Ising square-lattice fragment of seven spins with a mode that reaches three spins

With Pauli matrices X, Y, Z, and no cut-off on the quanta, whose energy is the unit,
H = h + a†a + gV(a + a†), g = 0.3,
h = 0.25(X₁ + X₂ + X₃ + X₄ + X₅ + X₆ + X₇) − 0.25(Z₁Z₂ + Z₁Z₄ + Z₂Z₃ + Z₃Z₄ + Z₃Z₅ + Z₃Z₇ + Z₅Z₆ + Z₆Z₇),
V = Z₃ + Z₄ + Z₆.
Enclose the lowest energy E.

Bounds are rounded outwards (lower ones down, upper ones up). Gaps come from the printed numbers.

h has the lowest level −2.432. With |A|² = A†A, dropping |a + gV|² leaves h − 0.09V² ≥ −3.159, where
V² = 3 + 2(Z₃Z₄ + Z₃Z₆ + Z₄Z₆).
The bound ignores the commutators
C = [h, V] = −0.5i(Y₃ + Y₄ + Y₆),
D = [V, C] = −X₃ − X₄ − X₆,
C†C = 0.75 + 0.5(Y₃Y₄ + Y₃Y₆ + Y₄Y₆).

Eigenstates have ⟨[H, Va]⟩ = ⟨(C − V)a − gV²⟩ = 0. Adding cg times this and its adjoint turns the square into |a + g(1 − c)V − gcC|², and leaves h − g²[(1 + c²)V² − c(1 − c)D + c²C†C]. Its lowest level, a lower bound on E for any c, is at least −3.158 at c = 0.02, −3.157 at 0.03, −3.157 at 0.05, −3.160 at 0.1 and −3.168 at 0.15 (near the best of eleven values tried, 60 ms in all). For c = 0.05 the operator is
h − 0.090225V² + 0.004275D − 0.000225C†C = −0.27084375 + 0.25(X₁ + X₂ + X₅ + X₇) + 0.245725(X₃ + X₄ + X₆) − 0.25(Z₁Z₂ + Z₁Z₄ + Z₂Z₃ + Z₃Z₅ + Z₃Z₇ + Z₅Z₆ + Z₆Z₇) − 0.0001125(Y₃Y₄ + Y₃Y₆ + Y₄Y₆) − 0.43045Z₃Z₄ − 0.18045(Z₃Z₆ + Z₄Z₆).

The adiabatic bound works with the coordinate q = (a + a†)/2 instead. The zero-point energy of an oscillator of frequency κ gives a†a ≥ (1 − κ²)q² − (1 − κ)/2, and what is left can be minimized at each q. The lowest level of h + 0.6qV is concave in q, so it lies above its chords, and its slope is at most 1.8 in size. At q = 0, ±0.2, …, ±1.2 it is at least −2.432, −2.744, −3.081, −3.424, −3.772, −4.122, −4.475. With κ = 0.3 the worst piece is −2.372 − 1.75q + 0.91q² − 0.35, at q ≈ 0.962, so E ≥ −3.564. A finer and wider grid gives −3.563 at κ = 0.3, and a coherent state at q = 0.9 gives E ≤ −3.136.

Ritz gives −2.893 with 1 quantum, −3.064 with 2, −3.1395 with 4 and −3.1438051 with 8. From below, E ≥ x if every 128×128 pivot Fₙ = h + n − x − (n + 1)g²VFₙ₊₁⁻¹V is positive, where a completed square shows Fₙ ≥ n/2 for large n. With that and Ritz at 17 quanta, E is in [−3.1438064, −3.1438063] (0.3 s). Relative to the shift from h's level (≈ 0.712) the gaps are 2.1% (square), 1.9% (commutator) and 59% (adiabatic).

uncertified means | h | V² | D | C†C
lowest level at c = 0 | −2.39 | 8.48 | 0.87 | 0.69
at c = 0.05 | −2.39 | 8.50 | 0.85 | 0.69
Ritz state, with ⟨a†a⟩ ≈ 0.76 | −2.38 | 8.60 | 0.74 | 0.73

As g varies, with the lower bounds on the left:
g | square | commutator (c) | adiabatic (κ) | E | coherent state
0.075 | −2.474 | −2.474 (0.05) | −2.632 (0.8) | [−2.472, −2.471] | −2.458
0.15 | −2.604 | −2.603 (0.05) | −2.883 (0.6) | [−2.596, −2.595] | −2.583
0.225 | −2.830 | −2.828 (0.05) | −3.187 (0.4) | [−2.818, −2.817] | −2.807
0.3 | −3.159 | −3.157 (0.05) | −3.563 (0.3) | [−3.144, −3.143] | −3.136
0.45 | −4.134 | −4.133 (0.03) | −4.583 (0.15) | [−4.120, −4.119] | −4.116
0.6 | −5.529 | −5.528 (0.02) | −5.999 (0.1) | [−5.518, −5.517] | −5.515